Closed-form bounds for a C₂₄H₁₈ hydrocarbon with four hexagons in the Hubbard model

The molecule is C₂₄H₁₈, with the SMILES C=Cc1cccc2c1c(C=Cc1ccccc1)cc1ccccc12. Its 24 carbons, numbered in that order, have one π orbital each, and the 27 bonds are 1–2–…–17, 18–19–…–24, 3–8, 7–24, 9–18, 12–17 and 19–24. The Hamiltonian is H = −t Σ hᵢⱼ + U Σ nᵢ↑nᵢ↓, where hᵢⱼ = Σσ (c†ᵢσ cⱼσ + h.c.) hops along a bond. Here t = 1 and U = 2.4, so energies are in units of t.

We bracket E₀, the lowest energy of this finite lattice model with 24 π electrons, from the bond graph and its spectrum. Working figures are rounded, while bounds come from interval arithmetic.

Bounds are rounded outwards (lower ones down, upper ones up), and working figures to the nearest. Gaps and percentages come from the printed bounds, and a percentage after “at least” is rounded down.

The graph is bipartite, with the 12 atoms 1, 3, 5, 7, 9, 11, 13, 15, 17, 19, 21 and 23 on one sublattice and 12 on the other, so by Lieb's theorem the ground state has spin 0. Its adjacency matrix A has no zero eigenvalues, and the eigenvalues are ±x, where y = x² solves y¹² − 27y¹¹ + 314y¹⁰ − … + 100 = 0. So x = 2.506, 2.149, 2.044, 1.747, 1.504, 1.359, 1.194, 1.084, 1, 0.762, 0.654 and 0.394. Dropping the repulsion gives E₀ ≥ −2Σx ≥ −32.795.

At half filling the repulsion equals 1.2Σ(nᵢ − 1)². Give each atom all of its repulsion and half of each hop. Its d neighbours act as one orbital with hopping √d/2, so that star's lowest energy is 0.6 − √(0.36 + d). With one of degree 1, 16 of degree 2 and seven of degree 3, E₀ ≥ −0.5662 − 16×0.9363 − 7×1.2331 = −24.1787.

Langer and Mattis's bound splits H − 14.4 by spin, into two copies of Tσ + 0.6Σsᵢ(nᵢσ − ½), where Tσ is one spin's hopping and sᵢ = 2nᵢ,−σ − 1 = ±1 is conserved. With s the diagonal matrix of those signs, each is at least −½tr√(A² + 0.36 − 0.6(As + sA)). Changing sign on one sublattice reverses only the last term, so by concavity it can be dropped:
E₀ ≥ 14.4 − tr√(A² + 0.36) ≈ 14.4 − 2(2.577 + 2.231 + 2.130 + 1.847 + 1.619 + 1.486 + 1.336 + 1.239 + 1.166 + 0.970 + 0.888 + 0.718) = −22.014, and the certified bound is E₀ ≥ −22.014.

Counting closed walks avoids the eigenvalues. From tr A² = 54, Jensen's inequality gives E₀ ≥ 14.4 − 24√(9/4 + 0.36) ≥ −24.374. The graph has 27 bonds, 37 two-bond paths, 52 three-bond paths, seven three-armed stars and four 6-cycles, so tr A⁴ = 2×27 + 4×37 = 202 and tr A⁶ = 2×27 + 12×37 + 6×52 + 12×7 + 12×4 = 942. The Gauss rule with these moments of y = x² has nodes at the roots of 483y² − 2925y + 2516, 1.0381 and 5.0178, with weights 16.6916 and 7.3084. It can only overestimate √(y + 0.36), whose fourth derivative is negative, so E₀ ≥ −22.285, which recovers 89% of the 2.360 that Jensen lost.

For upper bounds, let the two spins fill the negative levels of −A with opposite staggered potentials ±Δ. At Δ = 0.4, with ω = √(x² + Δ²), each eigenvalue ±x contributes −x²/ω to the hopping energy and Δ/ω to the total staggered moment.

x | eigenvalues | ω | x²/ω | Δ/ω
2.506 | 2 | 2.538 | 2.474 | 0.158
2.149 | 2 | 2.186 | 2.113 | 0.183
2.044 | 2 | 2.083 | 2.006 | 0.192
1.747 | 2 | 1.792 | 1.703 | 0.223
1.504 | 2 | 1.556 | 1.454 | 0.257
1.359 | 2 | 1.417 | 1.303 | 0.282
1.194 | 2 | 1.259 | 1.132 | 0.318
1.084 | 2 | 1.155 | 1.017 | 0.346
1.000 | 2 | 1.077 | 0.929 | 0.371
0.762 | 2 | 0.861 | 0.674 | 0.465
0.654 | 2 | 0.767 | 0.558 | 0.522
0.394 | 2 | 0.561 | 0.277 | 0.713

The hopping energy is −31.280, and the moment per atom is m = 0.3358. Each atom's double occupancy is (1 − mᵢ²)/4, and uneven moments only lower the total, so this spin-density wave's repulsion is at most 14.4(1 − m²) ≈ 12.776, and E₀ ≤ −18.504. A self-consistent unrestricted determinant reaches −18.554, with |n↑ − n↓| = 0.61 (1), 0.47 (11), 0.46 (18), 0.45 (2, 10), 0.38 (4), 0.37 (6), 0.35 (20), 0.34 (13, 17), 0.33 (5, 23), 0.32 (15, 22), 0.31 (3, 9, 21), 0.29 (8, 14, 16), 0.26 (7, 24), 0.25 (12) and 0.24 (19) on the atoms in brackets.

The free determinant Φ can also be mixed with Σ(nᵢ↑ − ½)(nᵢ↓ − ½)Φ. Φ's bond orders pᵢⱼ = (sign A)ᵢⱼ run from 0.420 on 2–3 to 0.902 on 1–2. Before rounding, they have Σp⁴ = 4.553 over all pairs and Σp³ = 6.662 over bonds. By Wick's theorem the new state has norm² v = (24 + 2×4.553)/16 = 2.069, and lies (32.794 + 2×6.662)/(4v) = 5.572 above Φ. This two-state mixture has about −18.394 + 2.786 − √(2.786² + 5.76v), and gives E₀ ≤ −20.044.

With the two-state mixture, −22.014 ≤ E₀ ≤ −20.044, a gap of 9.8% of that state's binding energy from separate atoms. A matrix-product state of bond dimension 200 reaches −20.681, so at least 32% of that gap is on the upper side. Redoing the closed-form constructions at other U, with Δ retuned (to 0, the free determinant, for U ≤ 2), gives:

U | E₀ ≥ | ≤ spin-density wave | ≤ two-state mixture | gap to the best of these
0.5 | −29.973 | −29.794 | −29.885 | 0.29%
1 | −27.489 | −26.794 | −27.143 | 1.3%
2 | −23.388 | −20.794 | −22.013 | 6.2%
4 | −17.648 | −12.435 | −12.401 | 42%
8 | −11.402 | −6.599 | 6.152 | 73%
16 | −6.404 | −3.355 | 42.809 | 91%